Density-matrix bounds for 2-azabutadiene (H₂CCHNCH₂) as the C1–C2 bond stretches, (8e, 7o)

The model geometry is C1, with these bond lengths in Å: C1–C2 1.33; C2–N 1.37; C3–N 1.25; C1–H1 1.07; C1–H2 1.08; C2–H3 1.08; C3–H4 1.08; C3–H5 1.09. Angles: N–C2–C1 125°, C3–N–C2 124°, H3–C2–C1 122°, H1–C1–C2 122°, H2–C1–C2 121°, H4–C3–N 118°, H5–C3–N 124°. Dihedrals: C3–N–C2–C1 52°, N–C2–C1–H1 172°, H2–C1–C2–N −4°, H4–C3–N–C2 −176°, H5–C3–N–C2 5°, H3–C2–C1–H1 0°. From there C1–C2 is set to r = 1.1, 1.33, 1.6, 1.9, 2.3, 2.7 and 3.3 Å, the pieces moving rigidly. At each point H is the Coulomb Hamiltonian of 8 electrons in the 7 natural orbitals of a singlet CASSCF/6-31G solution, with 11 inner orbitals kept full. This finite model is defined by its integrals in double precision, and its lower bounds say nothing about the continuum.

Orbitals at 1.33 Å (main atomic weights):
1: on N; N 2p 49%, N 2s 32%
2: σ(C1–C2); C1 2p 38%, C2 2p 36%
3: π(C1–C2); C2 2p 40%, C1 2p 38%
4: π(C3–N); C3 2p 41%, N 2p 38%
5: π*(C3–N); C3 2p 46%, N 2p 34%
6: π*(C1–C2, C2–N); C2 2p 44%, C1 2p 34%
7: σ*(C1–C2); C1 2p 26%, C2 2s 24%, C2 2p 24%

E(r) is H's lowest singlet eigenvalue, in millihartree (mEh) from −170.826 hartree. The correlation energy will mean its depth below the restricted Hartree–Fock solution of H that is reached from Φ, the closed-shell determinant of these orbitals with most weight in that state. How do the lower bounds hold up along this path, and do MP2 or coupled cluster fall below them?

Energy bounds are rounded outwards (lower ones down, upper ones up), and MP2, CCSD and CCSD(T) energies towards E. The bounds' gaps, and the percentages that follow, come from the printed numbers.

⟨H⟩ is linear in the one- and two-electron density matrices (the moments), so its minimum under conditions that every state obeys is a lower bound, here certified in interval arithmetic. The minimizing moments are called the optimum. With annihilators a, occupations n = a†a and their total N, ⟨B†B⟩ ≥ 0 for any linear combination B of monomials aa (D), a†a† (Q) or a†a (G). For aaa (T1) or a†aa (T2), the three-electron terms cancel in ⟨B†B + BB†⟩ ≥ 0. The moments are spin-invariant, and obey the sum rules ⟨X(N − 8)⟩ = ⟨XS_z⟩ = 0 for X = 1 or a†a.

Full CI gives the trial state Ψ, which is numerically exact, so the gaps below are the lower bounds' own slack.
r | natural occupations | weight of Φ | correlation energy | E ≤
1.1 Å | 2.00 1.99 1.96 1.91 0.09 0.04 0.01 | 0.93 | 76.9 | 24.247
1.33 Å | 2.00 1.98 1.93 1.90 0.10 0.07 0.02 | 0.91 | 93.6 | −93.781
1.6 Å | 1.99 1.96 1.91 1.84 0.16 0.09 0.04 | 0.86 | 119 | −57.609
1.9 Å | 1.99 1.93 1.90 1.70 0.31 0.10 0.07 | 0.78 | 156 | 20.339
2.3 Å | 1.99 1.91 1.78 1.41 0.59 0.23 0.10 | 0.59 | 208 | 97.432
2.7 Å | 1.99 1.91 1.53 1.17 0.82 0.48 0.10 | 0.40 | 186 | 133.012
3.3 Å | 1.99 1.90 1.23 1.04 0.95 0.78 0.10 | 0.25 | 141 | 147.098

Lower bounds, with each gap as a share of the correlation energy:
r | DQ | DQG | DQG+T1 | DQG+T1+T2
1.1 Å | −85.7 (143%) | 21.83 (3.1%) | 23.536 (0.92%) | 24.213 (0.044%)
1.33 Å | −282.9 (202%) | −98.37 (4.9%) | −95.278 (1.6%) | −93.895 (0.12%)
1.6 Å | −488 (362%) | −66.89 (7.8%) | −61.14 (3.0%) | −58.047 (0.37%)
1.9 Å | −608 (403%) | 5.76 (9.3%) | 14.02 (4.1%) | 19.245 (0.70%)
2.3 Å | −698 (382%) | 79.72 (8.5%) | 88.66 (4.2%) | 95.628 (0.87%)
2.7 Å | −731 (465%) | 116.18 (9.0%) | 125.00 (4.3%) | 131.493 (0.82%)
3.3 Å | −752 (638%) | 134.56 (8.9%) | 141.52 (4.0%) | 146.283 (0.58%)
mean seconds | 0.3 | 0.5 | 0.9 | 8.7

Next is the DQG optimum, uncertified. An eigenvalue is the least value of a condition's mean square over B with coefficients of norm 1 (– if above −10⁻⁵).
r | DQG gap | largest difference from Ψ's occupations | T1 eigenvalue | T2 eigenvalue | gap closed by T1
1.1 Å | 2.417 | 0.0031 | −0.0029 | −0.0052 | 71%
1.33 Å | 4.589 | 0.0073 | −0.0048 | −0.0080 | 67%
1.6 Å | 9.281 | 0.023 | −0.0087 | −0.014 | 62%
1.9 Å | 14.579 | 0.018 | −0.015 | −0.024 | 57%
2.3 Å | 17.712 | 0.029 | −0.026 | −0.034 | 50%
2.7 Å | 16.832 | 0.056 | −0.043 | −0.069 | 52%
3.3 Å | 12.538 | 0.064 | −0.060 | −0.099 | 56%

At 1.33 Å, Ψ has the leading weights |2222000⟩ 0.909, |2220200⟩ 0.027, |2211110⟩ 0.016 (digits are occupations of that point's natural orbitals, in order). The DQG optimum violates T2, for example on orbitals 2 [σ(C1–C2)], 3 [π(C1–C2)], 6 [π*(C1–C2, C2–N)] and 7 [σ*(C1–C2)]. Take B₁ = a†₆↓a₇↑a₃↑ and B₂ = a†₇↓a₇↑a₂↑ (braces are anticommutators).
rounded mean of | Ψ | DQG
{B₁†, B₁} = n₃↑(1−n₆↓)n₇↑ + (1−n₃↑)n₆↓(1−n₇↑) = n₆↓ − n₃↑n₆↓ + n₃↑n₇↑ − n₆↓n₇↑ | 0.0248 | 0.0273
{B₂†, B₂} = n₂↑n₇↑(1−n₇↓) + (1−n₂↑)(1−n₇↑)n₇↓ | 0.0012 | 0.0005
{B₁†, B₂} = −[n₇↑ + (1−n₇↑)]a†₃↑a†₇↓a₆↓a₂↑ = −a†₃↑a†₇↓a₆↓a₂↑ | 0.0042 | 0.0052
In the last column the cross term's size exceeds the Cauchy–Schwarz limit √(0.0273×0.0005) = 0.0037. For B = B₁ − 4B₂, ⟨B†B + BB†⟩ = 0.0273 + 16×0.0005 − 8×0.0052 = −0.0063, against 0.0104 in Ψ. Alone, this 2×2 block gives E ≥ −98.31, closing 1.3% of the gap.

That optimum also violates T1, for example on orbitals 2 [σ(C1–C2)], 3 [π(C1–C2)] and 7 [σ*(C1–C2)]. Take B₁ = a₇↓a₃↑a₂↑ and B₂ = a₇↑a₃↓a₂↑.
rounded mean of | Ψ | DQG
{B₁†, B₁} = n₂↑n₃↑n₇↓ + (1−n₂↑)(1−n₃↑)(1−n₇↓) = 1 − n₂↑ − n₃↑ − n₇↓ + n₂↑n₃↑ + n₂↑n₇↓ + n₃↑n₇↓ | 0.00271 | 0.00184
{B₂†, B₂} = n₂↑n₃↓n₇↑ + (1−n₂↑)(1−n₃↓)(1−n₇↑) | 0.00109 | 0.00087
{B₁†, B₂} = [n₂↑ + (1−n₂↑)]a†₃↑a†₇↓a₇↑a₃↓ = a†₃↑a†₇↓a₇↑a₃↓ | 0.00114 | 0.00169
In the last column the cross term's size exceeds the Cauchy–Schwarz limit √(0.00184×0.00087) = 0.00127. For B = B₁ − B₂, ⟨B†B + BB†⟩ = 0.00184 + 0.00087 − 2×0.00169 = −0.00067, against 0.00152 in Ψ. Alone, this 2×2 block gains next to nothing.

At 2.3 Å, where the DQG gap is largest in mEh, Ψ has the leading weights |2222000⟩ 0.591, |2220200⟩ 0.210, |2211110⟩ 0.065. The DQG optimum violates T2, for example on orbitals 3 [σ(C1–C2)] and 4 [π(C1–C2)]. For B = a†₃↓a₄↑a₃↑, {B†, B} = n₃↑(1−n₃↓)n₄↑ + (1−n₃↑)n₃↓(1−n₄↑) = n₃↓ − n₃↑n₃↓ + n₃↑n₄↑ − n₃↓n₄↑ has the mean 0.007 in Ψ, but −0.007 in that optimum. Alone, this inequality gives E ≥ 79.96, closing 1.4% of the gap.

That optimum also violates T1, for example on orbitals 3 [σ(C1–C2)], 4 [π(C1–C2)], 5 [π*(C1–C2)] and 6 [σ*(C1–C2)]. Take B₁ = a₆↓a₄↑a₃↑ and B₂ = a₅↑a₄↓a₄↑.
rounded mean of | Ψ | DQG
{B₁†, B₁} = n₃↑n₄↑n₆↓ + (1−n₃↑)(1−n₄↑)(1−n₆↓) = 1 − n₃↑ − n₄↑ − n₆↓ + n₃↑n₄↑ + n₃↑n₆↓ + n₄↑n₆↓ | 0.006 | 0.000
{B₂†, B₂} = n₄↑n₄↓n₅↑ + (1−n₄↑)(1−n₄↓)(1−n₅↑) | 0.005 | −0.001
{B₁†, B₂} = −[n₄↑ + (1−n₄↑)]a†₃↑a†₆↓a₅↑a₄↓ = −a†₃↑a†₆↓a₅↑a₄↓ | −0.001 | 0.005
The last column's −0.001 for B₂ is already impossible, and the cross term makes it worse. For B = B₁ − B₂, ⟨B†B + BB†⟩ = 0.000 − 0.001 − 2×0.005 = −0.011, against 0.013 in Ψ. Alone, this 2×2 block gives E ≥ 79.77, closing 0.3% of the gap.

At 3.3 Å, Ψ has the leading weights |2222000⟩ 0.246, |2220200⟩ 0.214, |2211110⟩ 0.211. The DQG optimum violates T2, for example on orbitals 3 [σ(C1–C2)], 4 [π(C1–C2)], 5 [π*(C1–C2)] and 6 [σ*(C1–C2)]. Take B₁ = a†₄↓a₅↑a₃↑ and B₂ = a†₃↓a₆↑a₃↑.
rounded mean of | Ψ | DQG
{B₁†, B₁} = n₃↑(1−n₄↓)n₅↑ + (1−n₃↑)n₄↓(1−n₅↑) = n₄↓ − n₃↑n₄↓ + n₃↑n₅↑ − n₄↓n₅↑ | 0.372 | 0.464
{B₂†, B₂} = n₃↑(1−n₃↓)n₆↑ + (1−n₃↑)n₃↓(1−n₆↑) | 0.154 | 0.020
{B₁†, B₂} = −[n₃↑ + (1−n₃↑)]a†₃↓a†₅↑a₆↑a₄↓ = −a†₃↓a†₅↑a₆↑a₄↓ | 0.231 | 0.168
In the last column the cross term's size exceeds the Cauchy–Schwarz limit √(0.464×0.020) = 0.096. For B = B₁ − 2B₂, ⟨B†B + BB†⟩ = 0.464 + 4×0.020 − 4×0.168 = −0.128, against 0.064 in Ψ. Alone, this 2×2 block, the better of two tried, gives E ≥ 134.82, closing 2.1% of the gap.

MP2, CCSD (iterated from the CISD amplitudes) and CCSD(T) are floating-point values for the same H, on the restricted Hartree–Fock solution that Φ relaxes to. A value below a lower bound is marked with the first rung that shows it. A – means that the method was not run, the reference being too poor, or did not converge. Unmarked values lie above E.
r | HOMO–LUMO gap (hartree) | MP2 | CCSD | CCSD(T)
1.1 Å | 0.62 | 49.5 | 24.418 | 24.328
1.33 Å | 0.54 | −64.3 | −93.33 | −93.54
1.6 Å | 0.44 | −21.9 | −56.21 | −56.85
1.9 Å | 0.34 | 65.1 | 23.8 | 21.88
2.3 Å | 0.28 | 214.3 | 109.7 | 69.4 < DQG
2.7 Å | 0.35 | 285.6 | – | –
3.3 Å | 0.39 | 257.5 | – | –
CCSD(T) is below this H's exact energy at 2.3 Å, by at least 95.628 − 69.4 = 26.228 mEh (13% of the correlation energy).

One point's lower bound and another's upper bound enclose E(3.3 Å) − E(1.33 Å), which the trial energies put at 240.879.
conditions | at least | at most | width over that
DQG | 134.56 − (−93.781) = 228.341 | 147.098 − (−98.37) = 245.468 | 7.1%
DQG+T1 | 141.52 − (−93.781) = 235.301 | 147.098 − (−95.278) = 242.376 | 2.9%
DQG+T1+T2 | 146.283 − (−93.781) = 240.064 | 147.098 − (−93.895) = 240.993 | 0.39%
DQG proves that 1.33 Å is the lowest of these points in this orbital space, whereas DQ cannot rule out 1.6 Å, 1.9 Å, 2.3 Å, 2.7 Å or 3.3 Å.